Contact forces on a line: energy bounds for AAAAABB with masses 1 : 4

Particles on a continuous line, at zero total momentum, have H = Σpᵢ²/2mᵢ − Σgᵢⱼ δ(xᵢ − xⱼ), with ħ = 1, masses m_A = 1 and m_B = 4, and couplings g_AA = −1, g_AB = 4 and g_BB = 0. Like particles are bosons. Bound the bottom E of the spectrum of AAAAABB, and test its stability.

Bounds given as decimals are rounded outwards (lower ones down, upper ones up), and decimal values of ε down. Percentages come from the printed numbers.

Pairs. If the kinetic energy is shared out as Σaᵢⱼpᵢⱼ², with pᵢⱼ conjugate to xᵢ − xⱼ, each attractive pair contributes at least −g²/4a. With μ the reduced mass, the naive a = 1/(12μ) drops the pairs' overall motion, and Hall and Post's a = (mᵢ + mⱼ)/(2μΣm) does not. Their optimized version also mixes spectators' momenta into each pᵢⱼ (particles are numbered alphabetically). Percentages are gaps to the best upper bound, relative to its size.
The attractive pairs AB get a = 5/48 and E ≥ 10 × (−192/5) = −384 (464%), or a = 25/104 and E ≥ 10 × (−416/25) = −832/5 (144%). With p₁₆ = (p₁ − p₆)/2 − (229/706)(p₂ + p₃ + p₄ + p₅) − (169/706)p₇, the shares can be a = 0.36778, rounded down, and E ≥ −108.77 (60%).

Orderings. Cut space into the orderings of the particles, and split each contact's g into shares y and y′ for the two orderings that meet there. In one ordering, give the particles numbers u that step up by y from left to right. Completing the squares |∂ᵢΨ + 2mᵢuᵢΨ|², with Σmu shifted to 0, absorbs those shares and leaves the energy ε = −2[Σmu² − (Σmu)²/Σm], so E ≥ min ε. One choice is y = g/2. Another is Barta's, 2mᵢuᵢ = −∂ᵢ ln ψ for ψ = exp(−Σκᵢⱼ|xᵢ − xⱼ|) with κ = μg, and then ε is ψ's local energy. Mirror images are counted together.
Here κ = −1/2 (AA), 16/5 (AB) and 0 (BB).
ordering | ε for y = g/2 | 2mu from ψ | its ε
AAAAABB | −145/13 | −22/5, −27/5, −32/5, −37/5, −42/5, 16, 16 | −857/5
AAAABAB | −125 | −22/5, −27/5, −32/5, −37/5, 48/5, −2, 16 | −2941/25
AAAABBA | −281/13 | −22/5, −27/5, −32/5, −37/5, 48/5, 48/5, 22/5 | −2621/25
AAABAAB | −99 | −22/5, −27/5, −32/5, 16/5, −1, −2, 16 | −2013/25
AAABABA | −164 | −22/5, −27/5, −32/5, 16/5, −1, 48/5, 22/5 | −1693/25
AAABBAA | −349/13 | −22/5, −27/5, −32/5, 16/5, 16/5, 27/5, 22/5 | −1789/25
AABAAAB | −73 | −22/5, −27/5, −16/5, 0, −1, −2, 16 | −1501/25
AABAABA | −125 | −22/5, −27/5, −16/5, 0, −1, 48/5, 22/5 | −1181/25
AABABAA | −177 | −22/5, −27/5, −16/5, 0, 16/5, 27/5, 22/5 | −1277/25
ABAAAAB | −47 | −22/5, −48/5, 1, 0, −1, −2, 16 | −281/5
ABAAABA | −86 | −22/5, −48/5, 1, 0, −1, 48/5, 22/5 | −217/5
BAAAAAB | −21 | −16, 2, 1, 0, −1, −2, 16 | −69
Halving is limited by AABABAA, where u = (0, −1/2, 3/2, 7/2, 11/2, 15/2, 7) and E ≥ −2[991/4 − (91/2)²/13] = −177 (160%). Barta's choice is limited by AAAAABB, and gives E ≥ −857/5 (152%).

Best shares. Maximizing min ε, with y + y′ ≥ g at each contact, is a convex problem, whose solution is rounded here. The last column compares its multipliers with the orderings' probabilities in the best one-term trial state, each rounded so that they add up to 1.
ordering | y | ε | probability
AAAAABB | −0.5, −0.5, −0.5, −0.5, 4.25, 0 | −70.00 | 0.040 / 0.016
AAAABAB | −0.5, −0.5, −0.5, 3.24, −0.25, 1.84 | −70.18 | 0.053 / 0.030
AAAABBA | −0.5, −0.5, −0.5, 3.78, 0, 2.16 | −70.02 | 0.138 / 0.104
AAABAAB | −0.5, −0.5, 2.4, 0.76, −0.5, 2.26 | −70.27 | 0.055 / 0.045
AAABABA | −0.5, −0.5, 2.79, 0.22, 1.27, 1.74 | −70.20 | 0.152 / 0.152
AAABBAA | −0.5, −0.5, 3.27, 0, 2.73, −0.5 | −70.17 | 0.227 / 0.229
AABAAAB | −0.5, 1.66, 1.6, −0.5, −0.5, 2.57 | −70.21 | 0.043 / 0.048
AABAABA | −0.5, 1.94, 1.21, −0.5, 1.72, 1.43 | −70.06 | 0.126 / 0.163
AABABAA | −0.5, 2.28, 0.73, 0.73, 2.28, −0.5 | −69.97 | 0.101 / 0.122
ABAAAAB | 0.98, 2.34, −0.5, −0.5, −0.5, 2.81 | −69.82 | 0.024 / 0.032
ABAAABA | 1.19, 2.06, −0.5, −0.5, 2.06, 1.19 | −70.19 | 0.037 / 0.054
BAAAAAB | 3.02, −0.5, −0.5, −0.5, −0.5, 3.02 | −70.29 | 0.004 / 0.005
So E ≥ −70.29, and with six decimals in y, E ≥ −70.11 (3.0%, 0.1 s).

Upper bounds. The state exp(−Σ c × gap between neighbours) is continuous if each rate c depends only on the two groups that the gap separates, and an ordering then has weight Π1/c, as does its mirror image.
Barta's ψ has c = 22/5 (A|AAAABB), 16 (B|AAAAAB), 49/5 (AA|AAABB), 14 (AB|AAAAB), 32 (BB|AAAAA), 81/5 (AAA|AABB), 13 (AAB|AAAB) and 118/5 (ABB|AAAA), and the weighted mean of its ε gives E ≤ −65.85. Rates (4.7, 16, 10, 15, 28, 16, 15, 22) give −67.42, and a sum of six such terms gives −68.06 (9.4 s).

Result. The same method bounds the fragments, whose energies are the break-up thresholds. For the whole cluster, −70.11 ≤ E ≤ −68.06. The thresholds obey E(AAAABB) ≥ −58.97, E(AAABB) + E(AA) ≥ −46.14, E(AABB) + E(AAA) ≥ −31.71 and E(AAAB) + E(AAB) ≥ −26.98, and the rest are no lower than the last, so AAAAABB is stable by at least 9.0.